Certified bond orders and spin densities of 1,8-naphthoquinodimethane in the Hubbard model

The molecule is C₁₂H₁₀, with the SMILES [CH2]c1cccc2cccc([CH2])c12. Its 12 carbons, numbered in that order, have one π orbital each, and the 13 bonds are 1–2–…–11, 2–12, 6–12 and 10–12. The Hamiltonian is H = −t Σ hᵢⱼ + U Σ nᵢ↑nᵢ↓, where hᵢⱼ = Σσ (c†ᵢσ cⱼσ + h.c.) hops along a bond. Here t = 1 and U = 6, so energies are in units of t.

Consider the lowest state of this finite lattice model with 12 π electrons and total spin S = Sᶻ = 1, or the equal mixture if there are several. We bound its expectation values of 12 local operators X, such as h₃₄, Sᶻ₁, n₁↑n₁↓ and S₁·S₂. A bond's order is ⟨hᵢⱼ⟩/2.

Bounds are rounded outwards (lower ones down, upper ones up, after a tiny safety margin that can shift even round values). Ratios and percentages come from the printed numbers.

The Hückel levels are ±2.394, ±1.732, ±1.506, ±1 (twice) and 0 (twice), so 12 free electrons leave an open shell, with two in the two orbitals at 0. A Lanczos vector of spin 1 over 627,264 determinants shows that the lowest triplet has ⟨H⟩ ≤ −5.2368, against −4.1754 for the best determinant found, a correlation energy of 1.0614. So that triplet's ⟨X⟩ lies between the least and greatest values over all moments that obey its ceiling on ⟨H⟩, make ⟨A†B⟩ a positive semidefinite matrix, and have ⟨A†Z⟩ = 0 for Z = Σnᵢ − 12 and the total Sᶻ − 1 and S⁺. They are also invariant under particle–hole conjugation and the symmetry (1↔11, 2↔10, 3↔9, 4↔8, 5↔7). A and B run over 1, cᵢσ, nᵢ, nᵢ↑nᵢ↓, cᵢ↑cᵢ↓ and the spins Sᵢ and the families below, together with adjoints, spin-rotated images and i ↔ j.

level | added | moments | ⟨H⟩ ≥ | room under the ceiling | room/correlation energy | seconds for all X
1 | nᵢ↓cᵢ↑ on the 12 atoms | 400 | −6.3803 | 1.1435 | 108% | 5.5
2 | Sᶻᵢcⱼ↑ + S⁻ᵢcⱼ↓ on the 13 bonds | 832 | −5.7400 | 0.5032 | 47% | 23
3 | Sᶻᵢcₖ↑ + S⁻ᵢcₖ↓ on the 18 pairs i, k two bonds apart | 1925 | −5.5541 | 0.3173 | 30% | 190
4 | stationarity conditions, ⟨[H, A†B]⟩ = 0, true of any eigenstate, for A and B of the form cᵢ↑ or nᵢ↓cᵢ↑ | 2019 | −5.5524 | 0.3156 | 30% | 240

Each end of each interval on ⟨X⟩ has its own verified certificate.

X | free electrons | level 1 | level 2 | level 3 | level 4 | symmetry-averaged trial state
h₁₂ | 1.330 | [−0.21, 1.65] | [0.05, 1.41] | [0.190, 1.295] | [0.251, 1.203] | 0.809
h₂₃ | 1.047 | [−0.13, 1.60] | [0.13, 1.36] | [0.239, 1.246] | [0.279, 1.199] | 0.683
h₂,₁₂ | 0.939 | [−0.14, 1.34] | [0.11, 1.19] | [0.229, 1.101] | [0.273, 1.060] | 0.637
h₃₄ | 1.353 | [−0.12, 1.66] | [0.20, 1.43] | [0.333, 1.337] | [0.361, 1.303] | 0.820
h₄₅ | 1.330 | [−0.12, 1.66] | [0.20, 1.44] | [0.326, 1.334] | [0.360, 1.306] | 0.810
h₃₄ − h₂,₁₂ | 0.414 | [−1.10, 1.33] | [−0.67, 0.96] | [−0.495, 0.822] | [−0.446, 0.762] | 0.183
Sᶻ₁ | 0.256 | [−0.31, 0.51] | [−0.21, 0.50] | [−0.096, 0.496] | [−0.090, 0.489] | 0.331
Sᶻ₂ | 0.000 | [−0.31, 0.46] | [−0.30, 0.33] | [−0.292, 0.247] | [−0.285, 0.229] | −0.161
n₁↑n₁↓ | 0.184 | [−0.001, 0.155] | [0.000, 0.100] | [0.002, 0.085] | [0.009, 0.075] | 0.033
n₆↑n₆↓ | 0.250 | [0.00, 0.32] | [0.012, 0.196] | [0.023, 0.167] | [0.027, 0.166] | 0.079
S₁·S₂ | −0.166 | [−0.74, 0.74] | [−0.67, 0.16] | [−0.631, 0.053] | [−0.616, 0.050] | −0.408
S₂·S₁₂ | −0.083 | [−0.74, 0.74] | [−0.53, 0.14] | [−0.439, 0.054] | [−0.437, 0.051] | −0.237

Level 1 proves that the interaction lowers ⟨n₁↑n₁↓⟩. No level proves that bond 3–4 has a higher order than 2–12, that the interaction lowers ⟨S₁·S₂⟩ or that the spin density on atom 2 is negative, as in the trial state. Subtracting level 4's intervals of h₃₄ and h₂,₁₂ would give [−0.699, 1.030], 1.43 times as wide as bounding the difference itself. Stationarity narrows the intervals by 1% for S₂·S₁₂ up to 20% for n₁↑n₁↓.

A worse trial state raises the ceiling. At level 3 the interval for h₂,₁₂ then grows like this:

ceiling raised by | room | interval | width/√room
0 | 0.3173 | [0.229, 1.101] | 1.5
0.3 | 0.6173 | [0.044, 1.218] | 1.5
1 | 1.3173 | [−0.245, 1.351] | 1.4
5 | 5.3173 | [−1.179, 1.415] | 1.1

From the first row to the third, the width goes as the room to the power 0.42.